The electric field gradient at N in cis-HNPH from density matrices under an energy cap

HNPH is a chain H–N–P–H′ with dihedral angle τ (0° is cis), with z pointing from N to P and H in the yz plane on the +y side. It has N–H = 1.03 Å, N–P = 1.58 Å, P–H′ = 1.47 Å, ∠HNP = 117°, ∠H′PN = 106° and τ = 0°. Ĥ is the Coulomb Hamiltonian of 8 electrons (16 more are frozen) in 8 orbitals: 8a′² 9a′² 2a″² 10a′² of Hartree–Fock (RHF) in cc-pVDZ, and the 4 virtual combinations closest to the STO-3G space. Its rounded integrals define a finite-basis problem, not the continuum one. Energies are in mEh, with totals counted from E(RHF) = −396.301 Eh. The Fock levels are 8a′ −628 (38% on N), 9a′ −467 (68% on N), 2a″ −419 (60% on N), 10a′ −391 (51% on P), 3a″ 152 (60% on P), 11a′ 386 (53% on P), 12a′ 519 (52% on P) and 13a′ 630. Percentages are uncertified weights of orbitals on atoms and, below, of vectors in excitations i → a of the RHF determinant (only the largest are listed).

ψ is the lowest of 924 ¹A′ states (in Cs), and A is the electric field gradient at N, Σq(3x² − r²)/r⁵ over all other charges q, about that nucleus (in a.u.). Operators are projected on these states. Enclose ⟨A⟩ in ψ by semidefinite programs over the 616 elements of the one- and two-electron density matrices, given the electron number N, the spin S and an upper bound U on the energy. Bounds are rounded outwards. Widths are taken from the printed bounds; other table entries, intermediate steps and diagnostics use unrounded values.

The one-electron matrix of A has the rounded eigenvalues −2.34, −0.005, 0.001, 0.01, 0.03, 0.05, 1.28, 1.6, and the nuclei and frozen electrons add 0.31. Filling the unrounded ones from either end with 4 pairs gives A₋ = −4.4 ≤ A ≤ A₊ = 6.3. Shell by shell, RHF gives 0.3096 (nuclei and frozen electrons) + 2×0.3999 (8a′) + 2×0.6545 (9a′) − 2×0.9785 (2a″) + 2×0.1930 (10a′) ≈ 0.847. Every state has ⟨O†O⟩ ≥ 0 for O ~ aa (D), a†a† (Q) and a†a (G), and ⟨O†O + OO†⟩ ≥ 0 for aaa (T1). For O ~ a†a that keep its spin and spatial symmetry, the eigenstate ψ also obeys 16 Brillouin equations ⟨[Ĥ, O]⟩ = 0 (B) and, being the lowest, stability, ⟨[O†, [Ĥ, O]]⟩ ≥ 0 (St). So ⟨A⟩ lies between the extremes of A over all density matrices that pass these tests and have ⟨Ĥ⟩ ≤ U; no gap is needed. With U = −72.06, from full CI, verified dual solutions give these intervals, whose widths are in units of 0.0354, the distance from RHF's 0.8473 to the uncertified true 0.8827:
conditions | largest block | seconds | energy ≥ | ⟨A⟩ | width
D and occupations ≤ 2 | 24 | 0.87 | −2190 | [−4.4, 6.3] | 300
DQ | 24 | 1.0 | −771 | [−2.6, 3.7] | 180
DQG | 40 | 3.2 | −84 | [0.2, 1.5] | 37
DQG + B | 40 | 3.0 | −84 | [0.61, 1.05] | 12
DQG + T1 | 94 | 11 | −75.5 | [0.52, 1.22] | 20
DQG + T1 + B | 94 | 11 | −75.5 | [0.78, 0.97] | 5.4

B removes 66% of the DQG width. It cannot raise the energy bound, since the relaxed set is closed under orbital rotations. T1 takes the distance from that bound to U from 11.94 to 3.44, for which a square-root law predicts a width of 1.3×√(3.44/11.94) ≈ 0.70; it is 0.7. Keeping occupations between 0 and 2, DQG + B gives [0.48, 1.09] without D, [0.40, 1.09] without Q and [−2.3, 3.0] without G.

On states of this N and S, with the squares O†O sorted by O's spin, the DQG certificates read, with rounded multipliers, A − 0.2 ⪰ 0.0291(U − Ĥ) + squares, whose mean in ψ includes 59% from singlet G, 19% from triplet G and 9.6% from singlet Q; and 1.5 − A ⪰ 0.0272(U − Ĥ) + squares, whose mean in ψ includes 62% from singlet G, 20% from triplet G and 7.2% from singlet Q. DQG's extreme one-electron density matrices (uncertified) differ most in:
element | of A | at the minimum | in ψ | at the maximum
2a″–3a″ | 1.15 | −0.158 | 0.030 | 0.198
9a′–12a′ | 0.59 | −0.108 | 0.001 | 0.098
8a′–13a′ | 0.61 | −0.053 | 0.005 | 0.064
10a′–13a′ | 0.28 | −0.034 | −0.004 | 0.018
The minimum has |⟨[Ĥ, O]⟩| = 150 for the rotation of 2a″ into 3a″, and a violated doublet T1 condition, led by a(10a′) a(10a′) a(11a′). The maximum has |⟨[Ĥ, O]⟩| = 150 for the rotation of 2a″ into 3a″, and a violated doublet T1 condition, led by a(10a′) a(10a′) a(11a′).

Looser caps give these intervals, beside the extremes over genuine states under the same cap:
cap U | all ¹A′ states (uncertified) | DQG | DQG + B | DQG + B + St
none | – | [−4.4, 6.3] | [−4.2, 6.0] | [−3.5, 5.1]
0 (RHF) | [−0.8, 2.4] | [−1.0, 2.6] | [−0.4, 1.5] | [−0.4, 1.5]
−68.6 (CISD) | [0.53, 1.23] | [0.1, 1.6] | [0.57, 1.07] | [0.57, 1.07]
−72.06 (full CI) | [0.863, 0.902] | [0.2, 1.5] | [0.61, 1.05] | [0.61, 1.05]

Under the RHF and CISD caps, DQG + B gives a narrower interval than perfect knowledge of which density matrices belong to states would. With no cap, B and St leave 80% of DQG's interval, and B alone 95%. Every interval contains the RHF value, 0.847, so the direction of the correlation shift is not decided. ⟨A⟩ is positive, as DQG is the first to prove.